Ground-state bootstrap of three planar rotors with dipole-like coupling

The angles φⱼ have period 2π, and nⱼ = −i ∂/∂φⱼ has no cut-off. H = n₁² + 0.5n₂² + n₃² + V, with
  V = −4.5 cos(φ₁ + φ₂) − 1.5 cos(φ₁ − φ₂) + 2 cos 2φ₂ − 4.5 cos(φ₂ + φ₃) − 1.5 cos(φ₂ − φ₃).
Bound the ground energy E₀ on both sides.

Bounds are rounded outwards (lower ones down, upper ones up). Gaps and growth factors come from the printed numbers.

The ground state is invariant under (φ₁, φ₂, φ₃) → (−φ₁, −φ₂, −φ₃), (φ₁, φ₂, φ₃) → (φ₁ + π, φ₂ + π, φ₃ + π) and (φ₁, φ₃) → (φ₃, φ₁). For an angle θ, write i[H, θ] = 2κm with [θ, m] = i, and V′ = i[m, V]. The stationarity of m sin tθ is the recursion 2κt⟨m cos tθ m⟩ = ⟨V′ sin tθ⟩ − ½κt³⟨cos tθ⟩. For instance, at t = 1:
  θ = φ₁ + φ₂: κ = 1.5, m = (2n₁ + n₂)/3, V′ = (27 sin(φ₁ + φ₂) + 3 sin(φ₁ − φ₂) − 8 sin 2φ₂ + 9 sin(φ₂ + φ₃) + 3 sin(φ₂ − φ₃))/6
    ⟨m cos θ m⟩ = (27 − 3⟨cos 2φ₁⟩ − 9⟨cos(φ₁ + φ₂)⟩ + 3⟨cos(φ₁ + φ₃)⟩ + 9⟨cos(φ₁ − φ₃)⟩ − 8⟨cos(φ₁ − φ₂)⟩ + 3⟨cos 2φ₂⟩ − 27⟨cos(2φ₁ + 2φ₂)⟩ + 8⟨cos(φ₁ + 3φ₂)⟩ − 9⟨cos(φ₁ + 2φ₂ + φ₃)⟩ − 3⟨cos(φ₁ + 2φ₂ − φ₃)⟩)/36
  θ = φ₁ − φ₂: κ = 1.5, m = (2n₁ − n₂)/3, V′ = (9 sin(φ₁ + φ₂) + 9 sin(φ₁ − φ₂) + 8 sin 2φ₂ − 9 sin(φ₂ + φ₃) − 3 sin(φ₂ − φ₃))/6
    ⟨m cos θ m⟩ = (9 − 9⟨cos 2φ₁⟩ − 8⟨cos(φ₁ + φ₂)⟩ + 9⟨cos(φ₁ + φ₃)⟩ + 3⟨cos(φ₁ − φ₃)⟩ − 9⟨cos(φ₁ − φ₂)⟩ + 9⟨cos 2φ₂⟩ − 9⟨cos(2φ₁ − 2φ₂)⟩ − 3⟨cos(φ₁ − 2φ₂ + φ₃)⟩ − 9⟨cos(φ₁ − 2φ₂ − φ₃)⟩ + 8⟨cos(φ₁ − 3φ₂)⟩)/36

For a real periodic F, H is the local energy ε = (H exp F)/exp F plus a positive form in the operators ∂ⱼ − ∂ⱼF. Take
  F = cos(φ₁ + φ₂) + 0.4 cos(φ₁ − φ₂) − 0.4 cos 2φ₂ + cos(φ₂ + φ₃) + 0.4 cos(φ₂ − φ₃)
  ∂₁F = −sin(φ₁ + φ₂) − 0.4 sin(φ₁ − φ₂)
  ∂₂F = −sin(φ₁ + φ₂) + 0.4 sin(φ₁ − φ₂) + 0.8 sin 2φ₂ − sin(φ₂ + φ₃) − 0.4 sin(φ₂ − φ₃)
  ∂₃F = −sin(φ₂ + φ₃) + 0.4 sin(φ₂ − φ₃)
  ε = −1.9 + 0.2 cos 2φ₁ − 2.84 cos(φ₁ + φ₂) − 0.4 cos(φ₁ + φ₃) − 0.58 cos(φ₁ − φ₃) − 0.5 cos(φ₁ − φ₂) + 0.8 cos 2φ₂ − 2.84 cos(φ₂ + φ₃) − 0.5 cos(φ₂ − φ₃) + 0.2 cos 2φ₃ + 0.75 cos(2φ₁ + 2φ₂) + 0.12 cos(2φ₁ − 2φ₂) − 0.4 cos(φ₁ + 3φ₂) + 0.5 cos(φ₁ + 2φ₂ + φ₃) + 0.2 cos(φ₁ + 2φ₂ − φ₃) + 0.08 cos(φ₁ − 2φ₂ + φ₃) + 0.2 cos(φ₁ − 2φ₂ − φ₃) − 0.16 cos(φ₁ − 3φ₂) + 0.16 cos 4φ₂ − 0.4 cos(3φ₂ + φ₃) − 0.16 cos(3φ₂ − φ₃) + 0.75 cos(2φ₂ + 2φ₃) + 0.12 cos(2φ₂ − 2φ₃)
A sum of squares proves ε ≥ −6.8, so E₀ ≥ −6.8.

At level L, an operator O combines products of up to L of V's exponentials, and of up to L − 1 with one nⱼ. Every state has ⟨O†O⟩ ≥ 0, and the ground state is stationary and has ⟨O†[H, O]⟩ ≥ 0 too. The least and greatest ⟨H⟩ that they allow bound E₀, by exactly checked semidefinite duals. The gap is from the lower bound to the best trial energy, relative to the zero-point energy, E₀ − min V ≈ 3.97.

L | operators | lower, from ⟨O†O⟩ alone | lower | upper | gap | seconds
1 | 14 | −6.50 | −6.40 | none | 0.093 | 0.1
2 | 78 | −6.065 | −6.0387 | −4.88 | 0.0024 | 3

Trial states give E₀ ≤ −5.75 (a product state) and E₀ ≤ −6.0293 (all |nⱼ| ≤ 9). With constraints left out at level 2:

restriction | lower | distance from the best trial energy grows by
only multiples of one term's angle | −6.047 | ×1.9
no product of two exponentials | −6.085 | ×5.9
no new operator uses φ₁ + φ₂ or φ₂ + φ₃ | −6.105 | ×8.1
no new operator uses φ₁ − φ₂ or φ₂ − φ₃ | −6.071 | ×4.4
no new operator uses 2φ₂ | −6.045 | ×1.7

The constraints bound other means too. The last two columns are uncertified.

mean of | certified at level 2, with ⟨H⟩ ≤ the trial energy | an optimum of ⟨O†O⟩ ≥ 0 at level 1 | product state
cos(φ₁ − φ₂) | [0.511, 0.583] | 0.56 | 0.75
cos(φ₁ + φ₂) | [0.7851, 0.7907] | 0.78 | 0.75
cos 2φ₂ | [0.402, 0.471] | 0.39 | 0.60
n₁² | [0.674, 0.710] | 0.56 | 0.75
n₁n₂ | [0.290, 0.335] | 0.25 | 0 within 10⁻⁴

The mean of 2 cos 2φ₂ is provably positive, so that term is frustrated. The harmonic approximation min V + ½Σω, with min V ≈ −10 and ω ≈ 0.89, 3.46, 3.90, gives −5.875, which is provably too high.